Quenched free energy of a disordered mixture of dimers and trimers on a chain

Rods of two and three sites cover part of an infinite chain without overlapping. A step adds a site, with weight u if a dimer starts there, v if a trimer does, or w if it is empty. Steps are independently of type A with (u, w) = (1, 6) or B with (u, w) = (4, 1), equally likely, and v = 1 throughout. Bound γ = lim ⟨ln Z⟩/N = −βf per step.

Bounds are rounded outwards (lower ones down, upper ones up), as are the least and greatest ratios below. Gaps come from the printed numbers.

The state is how many further sites are already covered, 0, 1 or 2. From the old state (row) to the new (column), the transfer matrices are A = [6 1 1; 1 0 0; 0 1 0] and B = [1 4 1; 1 0 0; 0 1 0].

By Jensen, averaging Z itself bounds γ from above: (1/2)A + (1/2)B = [7 5 2; 2 0 0; 0 2 0]/2 has the characteristic polynomial 2λ³ − 7λ² − 5λ − 2 and top eigenvalue 4.1589, so γ ≤ 1.4253. Multiplying each type's matrix by some c > 0 only adds ⟨ln c⟩ to γ, but can improve this annealed bound (Morita). Annealing shifts the types' frequencies to 0.719 and 0.281, and c = (3, 7) counters that. It gives [25 31 10; 10 0 0; 0 10 0]/2, with eigenvalue 17.3746, and subtracting (1/2) ln 3 + (1/2) ln 7 leaves γ ≤ 1.3328. Such weights on runs of 2, 3 and 4 steps give 1.32880, 1.32802 and 1.327920. From below, ln Z is convex in the entries' logarithms, so each entry may be replaced by its geometric mean: [2.4495 2 1; 1 0 0; 0 1 0] has eigenvalue 3.1779, and γ ≥ 1.1562.

End the product of matrices with the column e = (3, 1, 1), which doesn't change γ. A step M after the k steps W multiplies Z by a weighted mean of the ratios of WMe's components to We's, whatever came earlier. So the mean logarithms of the least and greatest ratio bound γ.
k = 0: Ae = (20, 3, 1): 1 to 20/3; Be = (8, 3, 1): 1 to 3. So ln 1 ≤ γ ≤ (1/2) ln(20/3) + (1/2) ln 3, or 0.000 ≤ γ ≤ 1.498.
k = 1: AAe = (124, 20, 3): 3 to 20/3; ABe = (52, 8, 3): 13/5 to 3; BAe = (33, 20, 3): 3 to 20/3; BBe = (21, 8, 3): 21/8 to 3. So (1/2) ln 3 + (1/4) ln(13/5) + (1/4) ln(21/8) ≤ γ ≤ (1/2) ln(20/3) + (1/2) ln 3, or 1.029 ≤ γ ≤ 1.498.
k = 2: AAAe = (767, 124, 20): 767/124 to 20/3; AABe = (323, 52, 8): 13/5 to 8/3; ABAe = (221, 33, 20): 33/8 to 20/3; ABBe = (137, 21, 8): 21/8 to 8/3; BAAe = (207, 124, 20): 31/5 to 20/3; BABe = (87, 52, 8): 13/5 to 8/3; BBAe = (116, 33, 20): 33/8 to 20/3; BBBe = (56, 21, 8): 21/8 to 8/3. So 1.290 ≤ γ ≤ 1.439.
k = 3: AAAAe = (4746, 767, 124): 767/124 to 31/5; AAABe = (1998, 323, 52): 13/5 to 2.605; AABAe = (1379, 221, 33): 33/8 to 4.270; AABBe = (851, 137, 21): 21/8 to 851/323; ABAAe = (1386, 207, 124): 31/5 to 69/11; ABABe = (582, 87, 52): 13/5 to 29/11; ABBAe = (749, 116, 33): 33/8 to 116/21; ABBBe = (365, 56, 21): 21/8 to 8/3; BAAAe = (1283, 767, 124): 767/124 to 31/5; BAABe = (539, 323, 52): 13/5 to 323/124; BABAe = (373, 221, 33): 33/8 to 373/87; BABBe = (229, 137, 21): 21/8 to 137/52; BBAAe = (723, 207, 124): 31/5 to 69/11; BBABe = (303, 87, 52): 13/5 to 29/11; BBBAe = (268, 116, 33): 33/8 to 116/21; BBBBe = (148, 56, 21): 21/8 to 8/3. The unrounded ratios give 1.290 ≤ γ ≤ 1.338.

Gaps are relative to the plain annealed bound's excess over the last row's midpoint, 0.0974.
k | sequences | γ ≥ | γ ≤ | gap | time
3 | 16 | 1.290 | 1.338 | 49% | <0.01 s
4 | 32 | 1.324 | 1.338 | 14% | <0.01 s
5 | 64 | 1.3253 | 1.3291 | 3.9% | <0.01 s
6 | 128 | 1.3275 | 1.3286 | 1.1% | <0.01 s
7 | 256 | 1.32771 | 1.32803 | 0.33% | <0.01 s
8 | 512 | 1.327866 | 1.327956 | 0.092% | <0.01 s
10 | 2,048 | 1.3279004 | 1.3279079 | 0.0077% | 0.02 s
12 | 8,192 | 1.32790353 | 1.32790416 | 0.00065% | 0.06 s

The periodic chain AB = [7 25 6; 1 4 1; 1 0 0] grows at 1.2112 per step, below γ. Long pure stretches, with eigenvalues 6.1877 and 2.6511, give 1.3988, above γ.